Magnetization steps of spins 1/2 on a polyhedron of 16 triangles and 4 hexagons

All 18 sites have spin s = 1/2. H = Σ J Sᵢ·Sⱼ over 36 bonds:
J = 1 on the path 1–2–…–18, 1–3, 1–10, 1–17, 2–4, 2–17, 3–10, 4–6, 5–7, 5–8, 6–15, 7–15, 8–12, 9–11, 9–12, 11–13, 13–18, 14–16, 14–18, 16–18
Bound the lowest energy E(S) of each total spin. With M the total Sᶻ, which M are provably the ground state's in H − hM?

Bounds on E(S) are rounded outwards (lower ones down, upper ones up). Gaps, steps and percentages come from the printed numbers.

The polarized state has E(9) = 36×0.25 = 9. A magnon Σ uᵢS⁻ᵢ lowers this by ε if εuᵢ = Σⱼ J sⱼ(uᵢ − uⱼ). Here Σⱼ J sⱼ is 2 on every site, which leads to ε(ε − 1/2)³(ε − 3/2)²(ε − 2)³(ε − 5/2)³(ε − 3)⁶ = 0. The largest ε is 3 (6-fold). Magnons are bosons whose hard cores and SᶻSᶻ repulsion (J > 0) only raise the energy, so E(9 − k) ≥ 9 − 3k, and ε is the saturation field. A mode with this ε has u = 2 on {4}, 1 on {1,7} and −1 on {2,3,5,6}, and 0 elsewhere. Another lives on {9,11,12,13,14,16,18}. No bond joins these sets, so the bound is attained for k ≤ 2, and M jumps by at least 2 at h = 3.

For S = 4, split H − 3M into solvable pieces and their symmetry images, whose minima add up to a lower bound. S(A) sums the spins on the sites A. M′ is a piece's own M:
  0.5 S(1,2,17)² − 1.5M′ is least at spin 1/2: 0.5×0.75 − 1.5×(1/2) = −0.375 [12 images]
The pieces' fields total 2×1.5 = 3 on every site. Subtract the squares' s(s+1) terms, 13.5. The sum is −12×0.375 − 13.5 = −18, so at M = S, E(S) ≥ −18 + 3S.

A moment bound minimizes ⟨H⟩ requiring only ⟨O†O⟩ ≥ 0 for spin polynomials O of a given degree (at degree 3, scalars and vectors on connected sites), and that S² acts as S(S+1) in the moments used. From degree 2 it also uses two facts about a sector's lowest state: ⟨[H, Sᵢ·Sⱼ×Sₖ]⟩ = 0, and ⟨[O, [H, O]]⟩ ≥ 0 for O = Σ c Sᵢ·Sⱼ. At S = 4 the sizes are 11 (<0.1 s), 433 (2 s) and 1601 (5 s) moments. Certified bounds on E(S), with the pieces retuned for each S:
S | multiplets | magnons ≥ | pieces ≥ | degree 1 ≥ | degree 2 ≥ | degree 3 ≥ | trial ≤
8 | 17 | 6.000 | 6.000 | −1.501 | 5.678 | 5.966 | 6.000
7 | 135 | 3.000 | 3.000 | −4.167 | 2.486 | 2.916 | 3.000
6 | 663 | 0.000 | 0.000 | −6.501 | −0.445 | −0.027 | 0.118
5 | 2244 | −3.000 | −3.000 | −8.501 | −3.011 | −2.714 | −2.441
4 | 5508 | −6.000 | −6.000 | −10.167 | −5.107 | −4.939 | −4.710
3 | 9996 | −9.000 | −9.000 | −11.501 | −6.700 | −6.497 | −6.246
2 | 13,260 | −12.000 | −9.000 | −12.501 | −7.771 | −7.509 | −7.078
1 | 11,934 | −15.000 | −9.000 | −13.167 | −8.357 | −8.099 | −7.829
0 | 4862 | −18.000 | −9.000 | −13.501 | −8.536 | −8.291 | −8.165

Relative to the spectrum's width, about 9 + 8.165 = 17.165, the worst gaps to the trial energies are 57% for magnons (at S = 0), 16% for pieces (at S = 3), 44% for degree 1 (at S = 8), 4.0% for degree 2 (at S = 2) and 2.5% for degree 3 (at S = 2).

M = S is lowest wherever its trial energy − hS is below the lower bound − hS′ of every other spin S′. That proves these steps below saturation:
  M = 0 between h = 0 and −8.099 + 8.165 = 0.066
  M = 3 between h = −6.246 + 7.509 = 1.263 and −4.939 + 6.246 = 1.307
  M = 4 between h = −4.71 + 6.497 = 1.787 and −2.714 + 4.71 = 1.996
  M = 6 between h = 0.118 + 2.714 = 2.832 and 3 − 0.118 = 2.882
The widest of these, at 4/9 of the full M, spans 7.0% of the saturation field. The table leaves M = 1, 2, 5 and 7 undecided.